The Ising ferromagnet in a field on the triangular lattice with second neighbours, from its Lee–Yang zeros

The infinite triangular lattice with second neighbours has a site at each integer (r₁,r₂). Bonds join sites that differ by (1,0), (0,1), (1,−1), (1,1), (2,−1) or (1,−2). Relative to all spins up, each bond of unlike spins has weight u = e^(−2βJ) = 9/10, and each down spin z = e^(−2βh) = 1/3. Bound p = lim (ln Z)/N per site.

Bounds, including that on the zeros' angle, are rounded outwards (lower ones down, upper ones up). Gaps come from the printed numbers.

By Lee and Yang all zeros lie at z = e^(iθ), so p is the mean of g(x) = ½ ln(4/9 + (1/3)x) over x = 2 − 2cos θ in [0, 4], and g's derivatives alternate in sign. The cluster expansion p = Σ bₖzᵏ gives cₖ = ⟨cos kθ⟩ = −k bₖ, and then ⟨x⟩ = 2 − 2c₁, ⟨x²⟩ = 6 − 8c₁ + 2c₂, and so on.

A cell has one site of coordination 12, six bonds, ten triangles and 51 four-rings. Expanding the density of down spins on Weitz's tree of self-avoiding walks gives:
b₁ = u¹², so c₁ ≈ −0.2824
b₂ = 6u²² − (13/2)u²⁴, so c₂ ≈ −0.1448
b₃ = 10u³⁰ + 36u³² − 114u³⁴ + (205/3)u³⁶, so c₃ ≈ −0.08644
b₄ = 5u³⁶ + 33u³⁸ + 111u⁴⁰ + 12u⁴² − 1374u⁴⁴ + 2091u⁴⁶ − (3513/4)u⁴⁸, so c₄ ≈ −0.04644
b₅ = 12u⁴² + 39u⁴⁴ + 156u⁴⁶ + 337u⁴⁸ + 234u⁵⁰ − 3354u⁵² − 10134u⁵⁴ + 39003u⁵⁶ − 38916u⁵⁸ + (63116/5)u⁶⁰, so c₅ ≈ −0.01525

For k = 0, 1, …, the moments mₖ = ⟨xᵏ⟩ begin 1, then about 2.56486, 7.96991, 26.9086, 94.8157, 342.759. The means of (4 − x)xᵏ begin about 1.43514, 2.28952, 4.97102, 12.8188, 36.5034. These means, and the rules and series below, use the unrounded cₖ.

A Gauss, Radau or Lobatto rule replaces the spectrum by a few weighted nodes with the same moments up to order K, fixing none, one or both ends of x's range as nodes. The others are the roots of a polynomial that is orthogonal under the weight which vanishes at those ends. The rule integrates a Hermite interpolant of g, whose remainder has one sign, so rules with a node at 0 give lower bounds and the others upper bounds.
K = 1: Lobatto gives 0.358785 g(0) + 0.641215 g(4) ≈ −0.145475 + 0.184466, so p ≥ 0.038.
   Gauss gives g(2.565), so p ≤ 0.131.
K = 2: Radau gives 0.1746 g(0) + 0.8254 g(3.107) ≈ −0.071 + 0.162, so p ≥ 0.091.
   Radau gives 0.5968 g(1.595) + 0.4032 g(4) ≈ −0.007 + 0.116, so p ≤ 0.109.
K = 3: Lobatto gives 0.09516 g(0) + 0.5766 g(2.171) + 0.3282 g(4) ≈ −0.0386 + 0.0448 + 0.0944, so p ≥ 0.1006.
   Gauss, from the roots of x² − 4.64775x + 3.95091, gives 0.39992 g(1.1199) + 0.60008 g(3.5278) ≈ −0.0402 + 0.1448, so p ≤ 0.1046.

Gaps are relative to the last row's midpoint, p ≈ 0.103.
K | p ≥ | p ≤ | gap/p
4 | 0.10274 | 0.10368 | 0.91%
5 | 0.10324 | 0.10348 | 0.23%
These rules and 5 exact moments took 0.7 s. The cluster expansion begins with about 0.09414 + 0.008042 + 0.001067 + 0.0001433 ≈ 0.1034. Over a range of z, K = 5 gives:
z | p ≥ | p ≤
1/10 | 0.028996 | 0.028997
1/4 | 0.075597 | 0.075644
1/3 | 0.10324 | 0.10348
1/2 | 0.1620 | 0.1642
3/4 | 0.253 | 0.270
9/10 | 0.295 | 0.341

The magnetization is M = ⟨(8/9)/(4/9 + (1/3)x)⟩. That function's derivatives have the opposite signs, so the K = 5 rules swap sides and give 0.7712 ≤ M ≤ 0.7739. The lowest node of the upper rule for p, x = 0.706, proves that zeros come within 0.868 radians of z = 1.